Band minimum with anisotropic spin–orbit coupling, in a hexagonal lattice with plane group p6

A spin-½ particle in the infinite plane has H = p² + 0.8 p₁σy − 0.4 p₂σx + V, where p₁ and p₂ are the components of −i∇ along ∇x and across it (on the side of ∇y), and

V = 0.5 C₁ + 0.4 C₂ + 0.2 C₃
C₁ = cos x + cos y + cos(x − y)
C₂ = cos 2x + cos 2y + cos(2x − 2y)
C₃ = cos(3x − 2y) + cos(2x + y) + cos(x − 3y)

The coordinates are the phases bᵢ·r of the cell's reciprocal basis, so ∇² = ∂x² + ∂x∂y + ∂y², with energies in units of ħ²b₁²/2m. Reciprocal vectors G = (h, j) have integer entries, and |G|² = h² + hj + j². Bound its least energy E₁ over all Bloch vectors. Γ is the point k = 0.

Bounds are rounded outwards (lower ones down, upper ones up), and squared distances are rounded up. Percentages come from the printed numbers.

Term by term V ≥ −(0.5×3 + 0.4×3 + 0.2×3) = −3.3, and subdividing the cell proves V ≥ v = −1.66. First bound E₀, the least energy of p² + V, whose eigenfunction is positive and so fully symmetric.

function | t = p² | mean square
f₁ = 1 | 0 | 1
f₂ = cos x + cos y + cos(x − y) | 1 | 3/2
f₃ = cos(2x − y) + cos(x − 2y) + cos(x + y) | 3 | 3/2
f₄ = cos 2x + cos 2y + cos(2x − 2y) | 4 | 3/2
f₅ = cos(3x − y) + cos(2x − 3y) + cos(x + 2y) | 7 | 3/2
f₆ = cos(3x − 2y) + cos(2x + y) + cos(x − 3y) | 7 | 3/2
f₇ = cos 3x + cos 3y + cos(3x − 3y) | 9 | 3/2
f₈ = cos(4x − 2y) + cos(2x − 4y) + cos(2x + 2y) | 12 | 3/2
f₉ = cos(4x − 3y) + cos(3x + y) + cos(x − 4y) | 13 | 3/2

C₁f₁ = f₂
C₂f₁ = f₄
C₃f₁ = f₆
Vf₁ = 0.5 f₂ + 0.4 f₄ + 0.2 f₆
C₁f₂ = (3/2) f₁ + f₂ + f₃ + (1/2) f₄
C₂f₂ = (1/2) f₂ + f₃ + (1/2) f₅ + (1/2) f₆ + (1/2) f₇
C₃f₂ = (1/2) f₃ + (1/2) f₄ + (1/2) f₅ + (1/2) f₇ + (1/2) f₈ + (1/2) f₉
Vf₂ = 0.75 f₁ + 0.7 f₂ + f₃ + 0.35 f₄ + 0.3 f₅ + 0.2 f₆ + 0.3 f₇ + 0.1 f₈ + 0.1 f₉

Orthogonal to f₁ and f₂, p² + V ≥ t + v ≥ 3 − 1.66 = 1.34. So E = −0.319 is a lower bound if the Schur complement of p² + V − E on f₁ and f₂ is nonnegative. Each other function lowers that by at most the product of its couplings over t + v − E, which leaves [[a, b], [b, c]], with
a = 0.319 − 0.24/2.659 − 0.06/5.659 ≥ 0.2181
c = 3.0285 − 1.5/1.659 − 0.18375/2.659 − 0.195/5.659 − 0.135/7.659 − 0.015/10.659 − 0.015/11.659 ≥ 2.0004
|b| = |0.75 − 0.21/2.659 − 0.06/5.659| ≤ 0.6605
As a > 0 and ac ≥ b², E₀ ≥ −0.319. From above, f₁ + u f₂ has energy (1.5 u + 2.55 u²)/(1 + 1.5 u²), and u = −0.26 gives E₀ ≤ −0.197. More functions give −0.2745 ≤ E₀ ≤ −0.2744.

Without V the least energy is min [p² − 0.8 |p|] = −0.16, so E₁ ≥ −1.820. Multiplying the minimizing spinor plane wave by that eigenfunction gives E₁ ≤ E₀ − 0.16 ≤ −0.434. Completing squares, H = (p₁ + 0.4σy)² + (p₂ − 0.2σx)² − 0.2 + V. A gauge field, even a matrix one, can't bring the kinetic energy below that of the spinor's modulus, so this diamagnetic inequality gives E₁ ≥ E₀ − 0.2 ≥ −0.475. Or give a share s of p² to the spin terms and the rest to V, and add the two parts' least energies. These rows include the best of s = 0.1, 0.2, …, 0.9:

s | spin part ≥ | lattice part ≥ | E₁ ≥
0.3 | −0.534 | −0.354 | −0.888
0.5 | −0.320 | −0.446 | −0.766
0.7 | −0.229 | −0.619 | −0.848

V's symmetries that keep the two axes, with the spin turned to match, and time reversal leave 1/2 of the zone, a quadrilateral with corners (2/3, −1/3), (1/3, 1/3), (1/3, −2/3) and (−1/3, 2/3). Keep 146 spinor waves, and use H ≥ p² − 0.8 |p| − 1.66 on the rest, with |p| ≥ |G| − max |k|, in a Schur complement at energy 0.4, to get a lower matrix. Cut the domain into cells, and let μ be the lower matrix's least eigenvalue at k, which is at most the lowest band there. For any point c, μ − |k − c|² is concave in k, so its least value at the corners bounds the whole cell. With rounded entries, eight triangles give E₁ ≥ −0.488:

corners | μ there | c | squared distance to c | least difference
(1/6, 1/6), (0, 0), (−1/3, 2/3) | −0.421, −0.338, −0.421 | (−0.08, 0.42) | 0.063, 0.150, 0.063 | −0.488
(1/6, 1/6), (0, 1/2), (−1/3, 2/3) | −0.421, −0.357, −0.421 | (−0.08, 0.42) | 0.063, 0.020, 0.063 | −0.484
(1/6, 1/6), (1/3, 1/3), (0, 1/2) | −0.421, −0.421, −0.357 | (0.25, 0.25) | 0.021, 0.021, 0.063 | −0.442
(1/2, −1/2), (1/3, −2/3), (0, 0) | −0.357, −0.421, −0.338 | (0.21, −0.42) | 0.068, 0.046, 0.133 | −0.471
(1/2, 0), (1/3, 1/3), (1/6, 1/6) | −0.437, −0.421, −0.421 | (0.37, 0.13) | 0.017, 0.036, 0.036 | −0.457
(2/3, −1/3), (0, 0), (1/6, 1/6) | −0.421, −0.338, −0.421 | (0.42, −0.08) | 0.063, 0.150, 0.063 | −0.488
(2/3, −1/3), (1/2, −1/2), (0, 0) | −0.421, −0.357, −0.338 | (0.42, −0.21) | 0.046, 0.068, 0.133 | −0.471
(2/3, −1/3), (1/2, 0), (1/6, 1/6) | −0.421, −0.437, −0.421 | (0.42, −0.08) | 0.063, 0.020, 0.063 | −0.484

Ritz's value at about (0.398, 0.008), found by the bisection below, gives E₁ ≤ −0.443256. The slack is the distance to the best upper bound, as a share of E₀ − E₁ ≈ 0.169. Now bisect the worst cell repeatedly, each half keeping its parent's bound if that is better. Here the corner values and distances aren't rounded.

method | E₁ ≥ | slack | time
diamagnetic | −0.475 | 19% | –
sharing, s = 0.5 | −0.766 | 191% | –
two triangles | −0.754 | 184% | 38 ms
eight triangles | −0.484 | 24% | 0.2 s
30 triangles | −0.4472 | 2.3% | 0.9 s
120 triangles | −0.44339 | 0.079% | 3.7 s
500 triangles | −0.443285 | 0.017% | 18 s

So −0.443285 ≤ E₁ ≤ −0.443256. At Γ the band is at least −0.338, so the minimum isn't there. The spin terms gain between 1.05 and 1.06 times what they do without V. At other couplings:

spin–orbit terms times | E₀ − E₁ | without V | a near-best k
0.5 | [0.042, 0.043] | 0.040 | (0.20, −0.001)
1 | [0.168, 0.169] | 0.160 | (0.40, 0.01)
1.5 | [0.376, 0.377] | 0.360 | (0.40, 0)